Contact forces on a line: energy bounds for AAABBB with masses 1 : 3

Particles on a continuous line, at zero total momentum, have H = Σpᵢ²/2mᵢ − Σgᵢⱼ δ(xᵢ − xⱼ), with ħ = 1, masses m_A = 1 and m_B = 3, and couplings g_AA = 1, g_AB = 1 and g_BB = 2. Like particles are bosons. Bound the bottom E of the spectrum of AAABBB, and test its stability.

Bounds given as decimals are rounded outwards (lower ones down, upper ones up), and decimal values of ε down. Percentages come from the printed numbers.

Pairs. If the kinetic energy is shared out as Σaᵢⱼpᵢⱼ², with pᵢⱼ conjugate to xᵢ − xⱼ, each attractive pair contributes at least −g²/4a. With μ the reduced mass, the naive a = 1/(10μ) drops the pairs' overall motion, and Hall and Post's a = (mᵢ + mⱼ)/(2μΣm) does not. Their optimized version also mixes spectators' momenta into each pᵢⱼ (particles are numbered alphabetically). Percentages are gaps to the best upper bound, relative to its size.
The attractive pairs AA, AB and BB get a = (1/5, 2/15, 1/15) and E ≥ 3 × (−5/4) + 9 × (−15/8) + 3 × (−15) = −525/8 (161%), or a = (1/6, 2/9, 1/6) and E ≥ 3 × (−3/2) + 9 × (−9/8) + 3 × (−6) = −261/8 (30%). With p₁₂ = (p₁ − p₂)/2, p₁₄ = (p₁ − p₄)/2 − (2/7)(p₂ + p₃) − (19/56)(p₅ + p₆) and p₄₅ = (p₄ − p₅)/2, the shares can be a = (0.21898, 0.18129, 0.20349), rounded down, and E ≥ −30.58 (21%).

Orderings. Cut space into the orderings of the particles, and split each contact's g into shares y and y′ for the two orderings that meet there. In one ordering, give the particles numbers u that step up by y from left to right. Completing the squares |∂ᵢΨ + 2mᵢuᵢΨ|², with Σmu shifted to 0, absorbs those shares and leaves the energy ε = −2[Σmu² − (Σmu)²/Σm], so E ≥ min ε. One choice is y = g/2. Another is Barta's, 2mᵢuᵢ = −∂ᵢ ln ψ for ψ = exp(−Σκᵢⱼ|xᵢ − xⱼ|) with κ = μg, and then ε is ψ's local energy. Mirror images are counted together.
Here κ = 1/2 (AA), 3/4 (AB) and 3 (BB).
ordering | ε for y = g/2 | 2mu from ψ | its ε
AAABBB | −31 | −13/4, −9/4, −5/4, −15/4, 9/4, 33/4 | −185/8
AABABB | −67/3 | −13/4, −9/4, −21/4, 1/4, 9/4, 33/4 | −197/8
AABBAB | −47/2 | −13/4, −9/4, −21/4, 3/4, 7/4, 33/4 | −203/8
AABBBA | −85/3 | −13/4, −9/4, −21/4, 3/4, 27/4, 13/4 | −203/8
ABAABB | −155/6 | −13/4, −27/4, −3/4, 1/4, 9/4, 33/4 | −203/8
ABABAB | −137/8 | −13/4, −27/4, −3/4, 3/4, 7/4, 33/4 | −209/8
ABABBA | −515/24 | −13/4, −27/4, −3/4, 3/4, 27/4, 13/4 | −209/8
ABBAAB | −209/8 | −13/4, −27/4, −3/4, 3/4, 7/4, 33/4 | −209/8
BAAABB | −31 | −33/4, −7/4, −3/4, 1/4, 9/4, 33/4 | −203/8
BAABAB | −515/24 | −33/4, −7/4, −3/4, 3/4, 7/4, 33/4 | −209/8
Halving is limited by AAABBB, where u = (0, 1/2, 1, 3/2, 5/2, 7/2) and E ≥ −2[127/2 − 24²/12] = −31 (23%). Barta's choice is limited by ABABAB, and gives E ≥ −209/8 (3.8%).

Best shares. Maximizing min ε, with y + y′ ≥ g at each contact, is a convex problem, whose solution is rounded here. The last column compares its multipliers with the orderings' probabilities in the best one-term trial state shown below, each rounded so that they add up to 1.
ordering | y | ε | probability
AAABBB | 0.5, 0.5, 0.146, 1, 1 | −25.20 | 0.139 / 0.160
AABABB | 0.5, 0.354, 0.854, 0.369, 1 | −25.18 | 0.096 / 0.101
AABBAB | 0.5, 0.325, 1, 0.631, 0.58 | −25.18 | 0.105 / 0.106
AABBBA | 0.5, 0.279, 1, 1, 0.42 | −25.19 | 0.277 / 0.269
ABAABB | 0.548, 0.646, 0.5, 0.324, 1 | −25.19 | 0.056 / 0.055
ABABAB | 0.526, 0.675, 0.554, 0.676, 0.542 | −25.19 | 0.061 / 0.058
ABABBA | 0.486, 0.721, 0.5, 1, 0.458 | −25.20 | 0.157 / 0.148
ABBAAB | 0.497, 1, 0.446, 0.5, 0.514 | −25.19 | 0.062 / 0.058
BAAABB | 0.452, 0.5, 0.5, 0.279, 1 | −25.20 | 0.023 / 0.022
BAABAB | 0.474, 0.5, 0.5, 0.721, 0.503 | −25.18 | 0.024 / 0.023
So E ≥ −25.20, and with six decimals in y, E ≥ −25.187 (0.056%, 0.1 s).

Upper bounds. The state exp(−Σ c × gap between neighbours) is continuous if each rate c depends only on the two groups that the gap separates, and an ordering then has weight Π1/c, as does its mirror image.
Barta's ψ has c = 13/4 (A|AABBB), 33/4 (B|AAABB), 11/2 (AA|ABBB), 10 (AB|AABB), 21/2 (BB|AAAB), 27/4 (AAA|BBB) and 43/4 (AAB|ABB), and the weighted mean of its ε gives E ≤ −25.15. A sum of six such terms gives −25.173 (4.3 s).

Result. The same method bounds the fragments, whose energies are the break-up thresholds. For the whole cluster, −25.187 ≤ E ≤ −25.173. The thresholds obey E(AABBB) ≥ −19.322, E(ABBB) + E(AA) ≥ −15.255, E(BBB) + E(AAA) ≥ −13.000 and E(AAABB) ≥ −10.209, and the rest are no lower than the last, so AAABBB is stable by at least 5.8.